The magnetization curve of a spin-½ Heisenberg strip with three sites, two triangles and one pendant spin per cell

Each cell n ∈ ℤ has spins aₙ, bₙ and cₙ of length ½ (ħ = 1), and

H = H₀ − h Sᶻ_total, with H₀ = Σₙ [aₙ·bₙ + aₙ·aₙ₊₁ + aₙ·bₙ₊₁ + bₙ·aₙ₊₁ + bₙ·cₙ].

Bound M, the ground state's Sᶻ per cell, for h ≥ 0.

Bounds on energies, M and h are rounded outwards (lower ones down, upper ones up). Widths come from the printed bounds.

Let e(h) be the ground-state energy per cell. At h = 1.5, the translates of

K = 0.6 a₁·b₁ + 0.4 a₂·b₂ + a₁·a₂ + a₁·b₂ + b₁·a₂ + b₁·c₁ − 1.2 aᶻ₁ − 0.3 aᶻ₂ − 0.7 bᶻ₁ − 0.8 bᶻ₂ − 1.5 cᶻ₁

add up to H. The lowest sectors of K begin at −1.659 for total Sᶻ = −½ (10 states), −2.3683 for ½ (10), −2.355 for 3/2 (5) and −1 for 5/2 (1). So e(1.5) ≥ −2.369.

Below, L ≤ e comes in the same way from clusters of up to ten spins, with the best added operator that cancels between translates. These are separate certificates, which are not printed, and L(1.5) = −1.989 improves on the bound from K. A matrix-product state with ⟨H₀⟩ ≤ ε and magnetization m (both rounded safely) gives e ≤ U = ε − hm, rounded up. Reversing all spins shows that M ≥ 0 for h > 0. A ground state at h is a trial state at h′, so (h′ − h)M ≤ U(h) − L(h′), and the best h′ on each side gives the last column. A cluster certificate proves M = 1.5 for h > 3.659.

h | ε | m | U | L | proved M
0 | −1.3515 | 0 | −1.3515 | −1.388 | within ±0.30
0.3 | −1.3131 | 0.2857 | −1.3988 | −1.439 | 0.03 to 0.47
0.6 | −1.2154 | 0.4911 | −1.51 | −1.538 | 0.23 to 0.54
0.9 | −1.21 | 0.5 | −1.66 | −1.684 | 0.40 to 0.55
1.2 | −1.21 | 0.5 | −1.81 | −1.834 | 0.45 to 0.60
1.5 | −1.21 | 0.5 | −1.96 | −1.989 | 0.46 to 0.79
1.8 | −0.8241 | 0.7388 | −2.1539 | −2.195 | 0.54 to 0.98
2.1 | −0.4215 | 0.941 | −2.3976 | −2.447 | 0.68 to 1.11
2.4 | −0.1658 | 1.0553 | −2.6985 | −2.745 | 0.83 to 1.21
2.7 | 0.0323 | 1.1331 | −3.027 | −3.063 | 0.96 to 1.27
3 | 0.2374 | 1.2051 | −3.3779 | −3.419 | 1.05 to 1.32
3.3 | 0.4912 | 1.2855 | −3.7509 | −3.792 | 1.14 to 1.39
3.6 | 0.9358 | 1.4136 | −4.1531 | −4.165 | 1.22 to 1.49
3.9 | 1.25 | 1.5 | −4.6 | −4.6 | 1.5

The trial states stay at m ≈ 1/2 (1/3 of saturation) from h = 0.9 to 1.5, but with U − L up to 0.029 there, M is held only loosely. The trial state at h = 0.9 has, averaged over n, ⟨aᶻₙ⟩ = 0.357, ⟨bᶻₙ⟩ = −0.281, ⟨cᶻₙ⟩ = 0.423, ⟨aₙ·bₙ⟩ = −0.294, ⟨aₙ·aₙ₊₁⟩ = 0.193, ⟨aₙ·bₙ₊₁⟩ = −0.346, ⟨bₙ·aₙ₊₁⟩ = −0.346 and ⟨bₙ·cₙ⟩ = −0.416.

At h = 1.2, the rows 0.6 and 1.5 give (−1.538 + 1.81)/0.6 ≤ M ≤ (−1.81 + 1.989)/0.3. That interval depends on the cluster (a run of sites in the order a₁, b₁, c₁, a₂, …) as follows. The row a₁…b₂ beats the −2.369 of K on the same cluster, because K has only simple weights and no other added operator.

best of up to three clusters of each length, by the sum of both L | L(0.6) | L(1.5) | M(1.2) | width, as a part of saturation | time
a₁…b₂ | −1.933 | −2.365 | 0 to 1.5 | 100% | 0.1 s
a₁…c₂ | −1.915 | −2.365 | 0 to 1.5 | 100% | 0.1 s
a₁…a₃ | −1.63 | −2.13 | 0.30 to 1.07 | 51% | 0.3 s
a₁…b₃ | −1.567 | −2.033 | 0.40 to 0.75 | 23% | 0.5 s
b₁…a₄ | −1.558 | −2.01 | 0.42 to 0.67 | 17% | 1 s
first table (up to 10 spins) | −1.538 | −1.989 | 0.45 to 0.60 | 10% | 9 s

The rounded table can't prove an exactly flat plateau, but it limits how wide one can be. A state of magnetization M has ⟨H₀⟩ ≥ L + hM for every row of the first table. To be a ground state it must lie at or below every trial energy, which is possible only between the fields listed here for chosen values of M.

M | ⟨H₀⟩ ≥ | lowest h | highest h
0 | −1.388 | 0 | (−1.3131 + 1.388)/0.2857 ≤ 0.27
1/2 | −1.234 | (−1.234 + 1.3131)/(0.5 − 0.2857) ≥ 0.36 | (−0.8241 + 1.234)/(0.7388 − 0.5) ≤ 1.72
1 | −0.345 | (−0.345 + 0.8241)/(1 − 0.7388) ≥ 1.83 | (0.0323 + 0.345)/(1.1331 − 1) ≤ 2.84